Delsarte–Yudin bounds for 55 quaternionic lines on ℍP² with the exponential repulsion exp(−5r)

N = 55 lines in quaternionic 3-space act as classical particles. Unit vectors x and y have the distance r = √(1 − |⟨x,y⟩|²). The energy E sums exp(−5r) over all 1485 pairs, and E₀ is its minimum.

Bounds are rounded outwards (lower ones down, upper ones up). Gaps come from the printed bounds.

Write exp(−5r) as f(t), with t = |⟨x,y⟩|². The zonal polynomials of ℍP² are P₁ = (3t − 1)/2, P₂ = (28t² − 21t + 3)/10, P₃ = (30t³ − 36t² + 12t − 1)/5, P₄ = (99t⁴ − 165t³ + 90t² − 18t + 1)/7, … By the addition theorem, each structure factor S_k = 1 + (2/55) Σ_pairs P_k(t) is a sum of squares. For h = Σ c_k P_k,
E = 1512.5 c₀ − 27.5 h(1) + Σ_pairs (f − h) + 27.5 Σ_(k≥1) c_k S_k,
so E₀ ≥ 1512.5 c₀ − 27.5 h(1) if h ≤ f and c₁, c₂, … ≥ 0.

Where should h touch f? The uniform moments are ⟨t^j⟩ = 1/3, 1/7, 1/14, 5/126, … If S₁ to S_m vanished, a particle's 54 partners would have Σ t^j = 55⟨t^j⟩ − 1 = 52/3, 48/7, 41/14, 149/126, … up to j = m. Rule m, the Gauss or Radau quadrature for these sums, puts w partners at each root t of a polynomial. As f's derivatives are nonnegative, its Hermite interpolant there is an h ≤ f. Each has c_k ≥ 0, and proves E₀ ≥ 27.5 Σ w f. The last column is the rule's own 1 + Σ w P_(m+1)(t), which no real configuration can make negative. All entries are calculated from the unrounded t and w.
m | polynomial | t (w) | f(t) | lower bound | S_(m+1)
1 | 81t − 26 | 0.321 (54) | 0.01624 | 24.12 | −3.6
2 | t(91t − 36) | 0 (10.19), 0.396 (43.81) | 0.006738, 0.02050 | 26.592 | −1.3
3 | 112t² − 63t + 6 | 0.121 (20.29), 0.441 (33.71) | 0.009219, 0.02380 | 27.2059 | 1.4
At m = 4, the rule has a root outside (0, 1). Rule 3 has S₅ = 1.6, S₆ = 0.47, S₇ = 0.99, S₈ = 1.2, S₉ = 0.93, and nothing negative up to k = 16, so by duality those degrees add nothing.

For an explicit h of degree 3, round the nodes to 0.1, 0.1, 0.45, 0.45 (doubled where h is tangent). Calculated unrounded and shown to 7 decimals, f's divided differences are
order 0: 0.0087088, 0.0087088, 0.0245241, 0.0245241
order 1: 0.0229498, 0.0451864, 0.0826707
order 2: 0.0635332, 0.1070979
order 3: 0.1244706
h = 0.0087088 + 0.0229498(t − 0.1) + 0.0635332(t − 0.1)² + 0.1244706(t − 0.1)²(t − 0.45)
= 0.0064891 + 0.0226902t − 0.0173727t² + 0.1244706t³
= 0.0204614 + 0.0479307 P₁ + 0.04714 P₂ + 0.0207451 P₃.
Here f − h = (t − 0.1)²(t − 0.45)² f⁽⁴⁾(ξ)/24 ≥ 0, h(1) = 0.1362772 and E₀ ≥ 27.20.

The best of 1000 numerical descents has, numerically, 55 inequivalent sites, with t from 0.002 to 0.546. Its verified energy gives 27.2059 ≤ E₀ ≤ 27.3016. Random positions average 31.964, so the correlation energy (the amount that the upper bound saves) is 4.662. Relative to the correlation energy, the gap is 68% at degree 1, 15% at 2 and 2.1% at 3.

Of the remaining gap of 0.0957, Σ (f − h) supplies 85.6% (all shares are uncertified, and from unrounded values). Here the trial's pairs are assigned to the relaxed optimum's nearest shell in t:
r | partners, relaxed | partners, trial | share of gap
0.748 | 33.7 | 33.78 | 52.5%
0.937 | 20.3 | 20.22 | 33.1%
The S_k supply 14.4%. Forbidding P_k at degree 3 adds the last column to the relative gap. A 0 means zero within the solvers' tolerance.
k | c_k | relaxed S_k | trial S_k | share of gap | loss
1 | 0.0478 | 0 | 3.6×10⁻⁵ | under 0.1% | 301%
2 | 0.0468 | 0 | 0.0011 | 1.5% | 66%
3 | 0.0211 | 0 | 0.021 | 12.9% | 13%

No slack term can exceed the gap, so a ground state has every r ≥ 0.32 (by interval bounds on the last f − h; the trial's least is 0.674) and S₁ ≤ 0.0957/(27.5c₁) ≤ 0.073.